Bose–Hubbard model on the cross-linked ladder at fixed chemical potential: moment bootstrap

Each site of the infinite cross-linked ladder (two legs, with both diagonals in every square) holds any number of bosons, n = b†b. A site has 2 leg bonds, 1 rung bond and 2 diagonal bonds.
H = −Σ_leg (b_i†b_j + h.c.) − Σ_rung (b_i†b_j + h.c.) − Σ_diagonal (b_i†b_j + h.c.) + 3 Σ n_i(n_i − 1) − 2 Σ n_i.
Bound e, the lowest energy per site over all particle numbers.

Bounds and proved ranges are rounded outwards (lower ends down, upper ends up). Gaps come from the rounded bounds.

For a first lower bound, dropping (b_i − b_j)†(b_i − b_j) ≥ 0 from every bond leaves 3n(n − 1) − 7n on each site. For n = 0, 1, 2, … this convex function starts 0, −7, −8, −3, 8, so e ≥ −8.

Trial states give the upper bounds −5.380 from a mean-field product with ⟨n⟩ = 1.44 and |⟨b⟩| = 1.13; −5.447 from a product of clusters of 4 sites; −5.509, −5.545, −5.553 and −5.553 from matrix-product states of bond dimension 2, 4, 8 and 12.

The bootstrap works with the moments of a large periodic lattice's ground state, which stays a ground state when averaged over the space group, complex conjugation and the global phase. Let 1 be a neighbour of site 0 across a leg bond, 2 be a neighbour across a rung bond and 3 be a neighbour across a diagonal bond, and average over the choices. Then
e = −2⟨n⟩ + 3⟨b†²b²⟩ − 2⟨b₀†b₁⟩ − ⟨b₀†b₂⟩ − 2⟨b₀†b₃⟩.
Minimizing this under constraints that the ground state obeys gives a lower bound. For any operators O, the matrix ⟨O†O′⟩ is positive (positivity), and ⟨[H, O]⟩ = 0 (stationarity). As no O can lower the energy, the matrix G(O, O′) = ½⟨O†[H, O′] + O′†[H, O]⟩ is positive too (stability). For example,
G(b, b) = 2⟨n⟩ − 6⟨b†²b²⟩ + 2⟨b₀†b₁⟩ + ⟨b₀†b₂⟩ + 2⟨b₀†b₃⟩
G(b†, b†) = −2 + 10⟨n⟩ + 6⟨b†²b²⟩ − 2⟨b₀†b₁⟩ − ⟨b₀†b₂⟩ − 2⟨b₀†b₃⟩
G(n, n) = 2⟨b₀†b₁⟩ + ⟨b₀†b₂⟩ + 2⟨b₀†b₃⟩
G(b², b²) = −2⟨b†²b²⟩ − 12⟨b†³b³⟩ + 4⟨b₀†²b₀b₁⟩ + 2⟨b₀†²b₀b₂⟩ + 4⟨b₀†²b₀b₃⟩
G(b†b², b†b²) = −4⟨b†²b²⟩ − 16⟨b†³b³⟩ − 6⟨b†⁴b⁴⟩ + 4⟨b₀†²b₀b₁⟩ + 2⟨b₀†²b₀b₂⟩ + 4⟨b₀†²b₀b₃⟩ + 2⟨b₀†³b₀²b₁⟩ + ⟨b₀†³b₀²b₂⟩ + 2⟨b₀†³b₀²b₃⟩
G(b†², b†²) = 4 + 80⟨n⟩ + 74⟨b†²b²⟩ + 12⟨b†³b³⟩ − 8⟨b₀†b₁⟩ − 4⟨b₀†b₂⟩ − 8⟨b₀†b₃⟩ − 4⟨b₀†²b₀b₁⟩ − 2⟨b₀†²b₀b₂⟩ − 4⟨b₀†²b₀b₃⟩
G(b, b†b²) = −4⟨b†²b²⟩ − 6⟨b†³b³⟩ + 2⟨b₀†²b₀b₁⟩ + ⟨b₀†²b₀b₂⟩ + 2⟨b₀†²b₀b₃⟩

The first rung is positivity for the operators 1, b₀², b₀³, and b, b† and n on site 0 and its 5 neighbours. Later rungs add stationarity and stability, which grow with the moments in use, and these groups of operators with their adjoints (not counting any that the first rung has):
hops (10 operators): b_i†b_j, n_j on bonds at site 0
far (48 operators): b within seven steps
cubics (52 operators): b_i, n_i b_i, n_i b_j, b_i†b_j² on the hops' bonds
pairs (21 operators): b_i², b_i b_j there
quartics (31 operators): b_i†²b_i², b_i†²b_i b_j, n_i n_j there
integers: ⟨O†(n₀ − m)(n₀ − m − 1)O′⟩ is positive, for m = 0…3 and O of degree 2 or less
Each dual certificate is checked in interval arithmetic. Its residual is controlled by a priori bounds ⟨b†ᵏbᵏ⟩ ≤ 2.2, 2.6, 2.9, 4.0, … for k = 1, 2, …, which follow from G(bᵏ, bᵏ) ≥ 0.

Each row keeps the earlier constraints. Where there was a choice, the first column shows the gap that each candidate would leave, and the best was taken. Gaps to −5.553 are relative to the size of the best trial state's hopping energy, which is 6.52.
gap if added | added | moments | largest matrix | e ≥ | gap | seconds (other candidates excluded)
– | first rung | 13 | 7 | −8.334 | 43% | 0.03
– | stationarity and stability | 20 | 7 | −8.334 | 43% | 0.03
hops 6.4%, far 43%, cubics 7.0%, pairs 43%, quartics 31%, integers 37% | hops | 124 | 17 | −5.970 | 6.4% | 0.09
far 6.4%, cubics 3.7%, pairs 4.1%, quartics 3.0%, integers 6.4% | quartics | 344 | 48 | −5.748 | 3.0% | 0.3
far 3.0%, cubics 2.6%, pairs 3.0%, integers 2.9% | cubics | 764 | 48 | −5.723 | 2.6% | 1
far 1.5%, pairs 2.6%, integers 2.6% | far | 1522 | 56 | −5.648 | 1.5% | 8
pairs 1.4%, integers 1.4% | pairs | 1522 | 56 | −5.647 | 1.4% | 9
– | integers | 1522 | 56 | −5.646 | 1.4% | 8
The last rung has 225 stationarity equations. Its gap is 4.3% without stability, 2.9% without cubics, 2.8% without quartics, 2.6% without far, 2.4% without hops, 1.5% without stationarity and still 1.4% without integers or without pairs.

Some optimal moments of the first and last rungs follow. They are uncertified, and quantities at an optimum use their unrounded values. Extremizing a moment on the last rung, with the energy held below the best trial state's, proves a range for it. A dash marks a first-rung moment that isn't in e, or a range that wasn't calculated.
moment | first rung | last rung | proved range
⟨n⟩ | 1.67 | 1.45 | 1.38 to 1.54
⟨b†²b²⟩ | 1.11 | 1.26 | 1.11 to 1.44
⟨b₀†b₁⟩ | 1.67 | 1.30 | 1.21 to 1.37
⟨b₀†b₂⟩ | 1.667 | 1.315 | –
⟨b₀†b₃⟩ | 1.667 | 1.301 | –
⟨n₀n₁⟩ | – | 2.000 | –
⟨b†³b³⟩ | – | 0.607 | –
At the last optimum, G(b, b†b²)² ≤ G(b, b) G(b†b², b†b²) reads 1.36² ≤ 1.87 × 3.44. The density is strictly between 1 and 2, which excludes a Mott insulator of integer filling. In all, −5.646 ≤ e ≤ −5.553. Fitted to the last rung's moments, the operator A ≈ b₀ + 0.51n₀b₀ − 0.17 Σ_leg b_j − 0.53 Σ_rung b_j − 0.17 Σ_diagonal b_j + 0.023n₀ Σ_leg b_j + 0.013n₀ Σ_rung b_j + 0.023n₀ Σ_diagonal b_j − 0.04 Σ_leg n_j b_j − 0.28 Σ_rung n_j b_j − 0.04 Σ_diagonal n_j b_j has ⟨A†A⟩ = 0.00078 before rounding, against 1.4 for its first term alone, so its square is a nearly tight constraint.

With stationarity, stability, hops, quartics and cubics added, at other chemical potentials:
coefficient of Σ n | e ≥ | trial state's e | ⟨n⟩
1 | −2.14 | −2.00 | 0.78 to 1.03
−1/2 | −3.73 | −3.57 | 1.05 to 1.30
−7/2 | −8.12 | −7.92 | 1.59 to 1.83
−5 | −10.90 | −10.69 | 1.85 to 2.09